Cutting a 16-site piece of the square lattice into fragments: lower bounds in the attractive Hubbard model

The sites, with one orbital each, lie on a square grid:

 1   2   3
 4   5   6   7   8
 9  10  11  12  13
        14  15  16

The 23 nearest-neighbour bonds are 1–2–3, 4–5–6–7–8, 9–10–11–12–13, 14–15–16, 1–4, 2–5, 3–6, 4–9, 5–10, 6–11, 7–12, 8–13, 11–14, 12–15 and 13–16. The Hamiltonian is H = −t Σ hᵢⱼ + U Σ nᵢ↑nᵢ↓, where hᵢⱼ = Σσ (c†ᵢσ cⱼσ + h.c.) hops along a bond. Here t = 1 and U = −2, so energies are in units of t.

We bound E₀, the lowest energy of this finite lattice model with 14 electrons, using interacting pieces of at most six sites.

Bounds are rounded outwards (lower ones down, upper ones up, after a tiny safety margin that can shift even round values). Gaps and percentages come from the printed numbers.

From above, the best determinant found gives −28.153 and a matrix-product state of bond dimension 200 gives E₀ ≤ −29.038, with a hopping energy of −20.5. For a lower bound, put xᵢ = nᵢ − 1 and qᵢ = xᵢ²/2. Since Σxᵢ = −2, the on-site terms equal −2Σqᵢ + 2, and any multiple μ(Σxᵢ + 2) can be subtracted. If H is cut into pieces, E₀ is at least the sum of their lowest eigenvalues, each taken over all electron numbers N and spins S (Anderson's bound).

Start with the stars (a site and its neighbours). Each term is shared equally among those of the 16 pieces that contain it. Here μ = 0, which leaves a constant of 2. Like pieces share a row.

piece | how many | N, S | energy ≥
−0.5(h₁₂ + h₂₃ + h₂₅) − (2/3)(q₁ + q₃) − 0.5q₂ − 0.4q₅ | 4 | tie, 2 to 6 electrons | −2.5164
−(1/2)(h₁₂ + h₁₄) − (2/3)q₁ − (1/2)(q₂ + q₄) | 4 | 2, 0 or 4, 0 | −1.9304
−0.5(h₂₃ + h₃₆) − 0.5q₂ − (2/3)q₃ − 0.4q₆ | 2 | 2, 0 or 4, 0 | −1.8951
−0.5(h₂₅ + h₄₅ + h₅₆ + h₅,₁₀) − 0.5(q₂ + q₄ + q₁₀) − 0.4(q₅ + q₆) | 2 | tie, 2 to 8 electrons | −2.8607
−0.5(h₃₆ + h₅₆ + h₆₇ + h₆,₁₁) − (2/3)q₃ − 0.4(q₅ + q₆ + q₁₁) − 0.5q₇ | 2 | tie, 2 to 8 electrons | −2.8891
−0.5(h₅,₁₀ + h₉,₁₀ + h₁₀,₁₁) − 0.4(q₅ + q₁₁) − (2/3)q₉ − 0.5q₁₀ | 2 | tie, 2 to 6 electrons | −2.4131

So E₀ ≥ 2 − 4×2.5164 − 4×1.9304 − 2×1.8951 − 2×2.8607 − 2×2.8891 − 2×2.4131 = −35.9032. The pieces' ground states disagree: ⟨h₃₆⟩ is 0.93 in {3, 5, 6, 7, 11} but 1.41 in {2, 3, 6} (the symmetry-averaged trial state has 0.95), and ⟨q₆⟩ is 0.270 in {3, 5, 6, 7, 11} but 0.401 in {2, 4, 5, 6, 10} (the trial state has 0.313). Moving a little of a term to the piece where it contributes the higher energy raises the sum.

The next table tunes the shares, then adds a free-electron piece that spans the whole graph (its minimum is −Σ|one-electron levels|), and then lets overlapping pieces trade terms Sᵢ·Sⱼ, xᵢxⱼ and longer hops that cancel in the sum. Each entry has its own tuned μ.

pieces | how many | sites in each | equal | tuned | free piece | trades | gap/hopping energy | seconds
bonds | 23 | 2 | −49.37 | −48.87 | −34.21 | −34.21 | 25% | 1.3
stars | 16 | 3–5 | −35.91 | −33.58 | −32.06 | −31.80 | 13% | 2.4
connected triples | 48 | 3 | −40.80 | −39.35 | −32.87 | −32.67 | 18% | 3.5
squares | 8 | 4 | −33.19 | −32.73 | −31.97 | −31.89 | 14% | 0.7
connected sets of four | 99 | 4 | −40.05 | −32.52 | −31.84 | −31.54 | 12% | 58
fused squares (joined in pairs where they share a bond) | 9 | 6 | −32.62 | −31.31 | −30.88 | −30.31 | 6.2% | 21

For the fused squares, the three steps remove 37%, 12% and 16% of the equal shares' gap.

Here is a whole certificate on the fused squares, with the shares from the column “free piece” rounded. Here μ = −0.13, which leaves a constant of 2.26. Copies are images under the twofold symmetry of H. A piece's slack is its mean in the symmetry-averaged trial state less its bound.

piece | copies | N, S | energy ≥ | slack
−0.56h₁₂ − 0.25h₁₄ − 0.72h₂₃ − 0.57h₂₅ − 0.55h₃₆ − 0.16h₄₅ − 0.33h₅₆ − 0.95q₁ − 1.93q₂ − 1.99q₃ + 0.15q₄ − 0.78q₅ − 1.16q₆ + 0.05x₁ + 0.08x₂ + 0.13x₃ + 0.03x₄ + 0.02x₅ + 0.06x₆ | 2 | 4, 0 | −5.396 | 0.258
−0.28h₁₂ − 0.55h₁₄ − 0.14h₂₅ − 0.44h₄₅ − 0.58h₄₉ − 0.13h₅,₁₀ − 0.26h₉,₁₀ − 1.05q₁ − 0.07q₂ − 2.07q₄ − 0.41q₅ − 1.2q₉ − 0.13q₁₀ + 0.02(x₁ + x₅ + x₁₀) + 0.03x₂ + 0.06x₄ + 0.09x₉ | 2 | 4, 0 | −4.061 | 0.161
−0.01(q₃ + q₅ + q₆) | 2 | tie, 0 to 6 electrons | −0.016 | 0.006
−0.14h₄₅ − 0.2h₄₉ − 0.13(h₅₆ + h₆,₁₁) − 0.44h₅,₁₀ − 0.41h₉,₁₀ − 0.4h₁₀,₁₁ − 0.08q₄ − 0.79q₅ + 0.04q₆ − 0.8q₉ − 1.86q₁₀ − 0.82q₁₁ + 0.02(x₄ + x₆) + 0.04x₅ + 0.06x₉ + 0.05x₁₀ | 2 | 6, 0 | −3.302 | 0.265
−0.01(h₅₆ + h₅,₁₀ + h₆₇ + h₆,₁₁ + h₇,₁₂ + h₁₀,₁₁ + h₁₁,₁₂) − 0.01(q₅ + q₇ + q₁₀ + q₁₂) − 0.05(q₆ + q₁₁) | 1 | 6, 0 | −0.121 | 0.020
−0.16(h₁₂ + h₁₅,₁₆) − 0.2(h₁₄ + h₁₃,₁₆) − 0.28(h₂₃ + h₁₄,₁₅) − 0.29(h₂₅ + h₁₂,₁₅) − 0.45(h₃₆ + h₁₁,₁₄) − 0.26(h₄₅ + h₁₂,₁₃) − 0.22(h₄₉ + h₈,₁₃) − 0.53(h₅₆ + h₁₁,₁₂) − 0.42(h₅,₁₀ + h₇,₁₂) − 0.59(h₆₇ + h₁₀,₁₁) − 0.73h₆,₁₁ − 0.33(h₇₈ + h₉,₁₀) + 0.06(x₁ + x₇ + x₁₀ + x₁₆) + 0.02(x₂ + x₄ + x₁₃ + x₁₅) + 0.05(x₅ + x₆ + x₁₁ + x₁₂) − 0.02(x₈ + x₉) | 1 | free | −7.503 | 0.476

So E₀ ≥ 2.26 − 2×5.396 − 2×4.061 − 2×0.016 − 2×3.302 − 0.121 − 7.503 = −30.914. The slacks of all copies add up to 1.876, which is this certificate's gap, and 28% of that lies in the piece on {4, 5, 6, 9, 10, 11} and its image. The best entry in the table of all the cuts gives −30.31 ≤ E₀ ≤ −29.038.